Error bounds on the dipole moment μ_y of 1,2-dioxetanone

1,2-Dioxetanone, C₂H₂O₃, has the SMILES O=C1COO1, whose order numbers its heavy atoms. The conformer taken has these (x, y, z) in Å and their images under x → −x: O1 (0, 0.10, −2.00), C2 (0, 0.28, −0.83), C3 (0, −0.49, 0.48), O4 (0, 0.78, 1.16), O5 (0, 1.48, −0.16), H on C3 (−0.90, −1.08, 0.68). Ĥ is the Coulomb Hamiltonian of 26 electrons (12 more are frozen) in 15 orbitals: 7a′² 8a′² 9a′² 10a′² 1a″² 11a′² 12a′² 2a″² 13a′² 14a′² 3a″² 15a′² 4a″² of Hartree–Fock (RHF) in cc-pVDZ, and the lowest 2 of the 8 virtual combinations closest to the STO-3G space. Its rounded integrals define a finite-basis problem, not the continuum one. Energies are in mEh, with totals counted from E(RHF) = −301.376 Eh. The Fock levels are 7a′ −1442 (60% on O1), 8a′ −1271 (40% on O4), 9a′ −1026 (35% on C3), 10a′ −803 (35% on O5), 1a″ −743, 11a′ −734 (26% on C2), 12a′ −719 (68% on O1), 2a″ −611 (33% on O5), 13a′ −609 (48% on O4), 14a′ −573 (34% on O4), 3a″ −569, 15a′ −481 (58% on O1), 4a″ −473 (38% on O4), 5a″ 220 (59% on C2) and 16a′ 237 (47% on O4). Percentages are uncertified weights of orbitals on atoms and, below, of vectors in excitations i → a of the RHF determinant (only the largest are listed).

ψ is the lowest of 2150 ¹A′ states (in Cs), and A is the dipole moment μ_y, Σqy over all charges q, about the centre of nuclear charge (in D). Operators are projected on these states. Enclose ⟨A⟩ in ψ from the means E, a and standard deviations σ, Δ of Ĥ, A in trial states φ: the normalized Møller–Plesset wavefunctions through a given order. A sharp floor under the second level may be used. Bounds are rounded outwards. Widths are taken from the printed bounds; other table entries, intermediate steps and diagnostics use unrounded values.

As an exception, ratios quoted in the text come from the printed numbers. Bounds on sin θ and the margin after ± are rounded up, and the worst-case cos θ down.

The one-electron matrix of A has the rounded eigenvalues −6.12, −5.07, −4.6, −2.9, −1.68, −1.54, −0.57, 0.05, 0.81, 1.32, 1.49, 2.78, 3.05, 5.85, 6.62, and the frozen electrons add −5.85. Filling the unrounded ones from either end with 13 pairs gives A₋ = −31.8 ≤ A ≤ A₊ = 15.6. Shell by shell, RHF gives −5.854 (frozen electrons) + 2×0.942 (7a′) − 2×2.082 (8a′) + 2×1.947 (9a′) + 2×0.932 (10a′) + 2×0.249 (1a″) − 2×0.172 (11a′) + 2×0.774 (12a′) + 2×0.986 (2a″) − 2×0.986 (13a′) − 2×1.056 (14a′) + 2×0.485 (3a″) + 2×0.714 (15a′) − 2×1.219 (4a″) ≈ −2.83. The determinant's Δ² = 2×1.27² (2a″ → 5a″) + 2×1.22² (11a′ → 16a′) + 2×1.03² (14a′ → 16a′) + 2×0.950² (3a″ → 5a″) + 2×0.554² (4a″ → 5a″) + 2×0.314² (10a′ → 16a′) + … ≈ 3.38², and its σ² = 286² is 18% 11a′ 14a′ → 16a′², 16% 14a′² → 16a′² and 8.0% 11a′² → 16a′². The second ¹A′ level (55% 15a′ → 16a′), rounded down, is β = 255. A verified Cholesky factorization of Ĥ − β plus a rank-one term proves that only ψ lies below it (this step needs the whole matrix, and is not timed below).

Write ψ = φ cos θ + χ sin θ, with χ ⊥ φ. Any admixture of levels above β adds to the spread of φ's energy, so (Temple, Eckart) tan θ ≤ σ/(β − E), which for order 1 is 104.0/(255 + 58.7): at worst, sin θ = 0.315 and cos θ = 0.9490. If B ⪰ 0 has mean b in φ, Cauchy–Schwarz gives ⟨B⟩ ≥ ⟨ψ|B|φ⟩²/b ≥ (b cos θ − Δ sin θ)²/b for a positive bracket (Weinhold). Here a = −2.81 and Δ = 3.092. For B = A + 31.8 the bracket is 28.99×0.9490 − 3.092×0.315 = 26.54, so ⟨A⟩ ≥ −31.8 + 26.54²/28.99 ≈ −8. For B = 15.6 − A the bracket is 18.41×0.9490 − 3.092×0.315 = 16.50, so ⟨A⟩ ≤ 15.6 − 16.50²/18.41 ≈ 0.9. Without Δ, the bound a ± (A₊ − A₋) sin θ = −2.81 ± 15.0 is 3.6 times as wide.

The same steps for each trial state, with the milliseconds taken to find it, give:
φ | dimension | ms | E | σ | a | Δ | sin θ ≤ | lower | upper
RHF | 1 | <0.1 | 0.0 | 286 | −2.83 | 3.38 | 0.747 | −22.1 | 10.5
order 1 | 196 | 6 | −58.7 | 104 | −2.81 | 3.09 | 0.315 | −7.5 | 0.9
order 2 | 2150 | 10 | −67.0 | 45.0 | −2.77 | 3.05 | 0.139 | −4.2 | −1.5
order 3 | 2150 | 14 | −68.6 | 22.0 | −2.77 | 3.03 | 0.0679 | −3.4 | −2.2
order 4 | 2150 | 17 | −69.0 | 11.4 | −2.76 | 3.02 | 0.0353 | −3.02 | −2.52
order 6 | 2150 | 23 | −69.1 | 3.63 | −2.76 | 3.02 | 0.0113 | −2.84 | −2.69
order 8 | 2150 | 29 | −69.1 | 1.49 | −2.760 | 3.02 | 0.00461 | −2.789 | −2.732

The RHF value, −2.8251, is first excluded by order 8, and that proves that correlation in this space raises ⟨A⟩ by 0.036 to 0.094 D. ⟨A⟩ is negative, as order 2 is the first to prove. The width at order 8 is 88% of 0.0651, the distance from RHF's −2.8251 to the uncertified true −2.7600.

Diagonalization (uncertified) gives E₀ = −69.08 and ⟨A⟩ = −2.7600, and locates the slack. For some of the trial states, the table compares the bound on sin θ that an exact E₀ would allow with the true value, and then shows what the error χ is made of and how much it changes ⟨A⟩:
φ | E − E₀ | Eckart's √((E − E₀)/(β − E₀)) | true sin θ | χ | cosine of χ and (A − a)φ | linear term, sin 2θ ⟨χ, Aφ⟩ | ⟨A⟩ − a
order 1 | 10 | 0.18 | 0.11 | 66% doubles | 0.060 | 0.040 | 0.046
order 2 | 2.0 | 0.080 | 0.051 | 55% doubles | 0.033 | 0.010 | 0.012
order 3 | 0.47 | 0.038 | 0.025 | 47% doubles | 0.035 | 0.0053 | 0.0056
order 4 | 0.12 | 0.020 | 0.013 | 46% doubles | 0.023 | 0.0018 | 0.0019
order 6 | 0.011 | 0.0059 | 0.0041 | 52% doubles | 0.030 | 0.00073 | 0.00074

At order 2, the bound on sin θ is 2.7 times the truth: it allows for an error only 324 above E₀, while the root-mean-square excitation is 889. For order 2, (A − a)φ is 93% singles and χ mainly doubles, and taking the two as parallel overstates the linear term 30-fold.

With order 8's sin θ ≤ 0.00461, other observables are bounded too:
observable | range | RHF | a | Δ | lower | upper
occupation of 5a″, the number of electrons in that orbital | [0, 2] | 0 | 0.0499 | 0.300 | 0.0471 | 0.0527
electron repulsion, Σ1/r_ij over pairs of the 26 active electrons (in Eh) | [106.5, 120] | 108.579 | 108.517 | 0.844 | 108.509 | 108.525

Varying O1–C2 (moving its two sides rigidly), with new orbitals, order 8 gives:
O1–C2 | β − E | σ | sin θ ≤ | range | a | Δ | lower | upper
1.00 Å | 337 | 0.595 | 0.00177 | [−32.1, 16.5] | −2.946 | 2.98 | −2.958 | −2.935
1.18 Å | 324 | 1.49 | 0.00461 | [−31.8, 15.6] | −2.760 | 3.02 | −2.789 | −2.732
1.40 Å | 277 | 9.38 | 0.0339 | [−31.7, 15.6] | −2.58 | 3.12 | −2.83 | −2.34
1.60 Å | 239 | 31.1 | 0.129 | [−31.7, 15.5] | −2.4 | 3.32 | −3.7 | −1.2
1.90 Å | 269 | 7.49 | 0.0278 | [−31.2, 16] | −2.19 | 3.47 | −2.41 | −1.98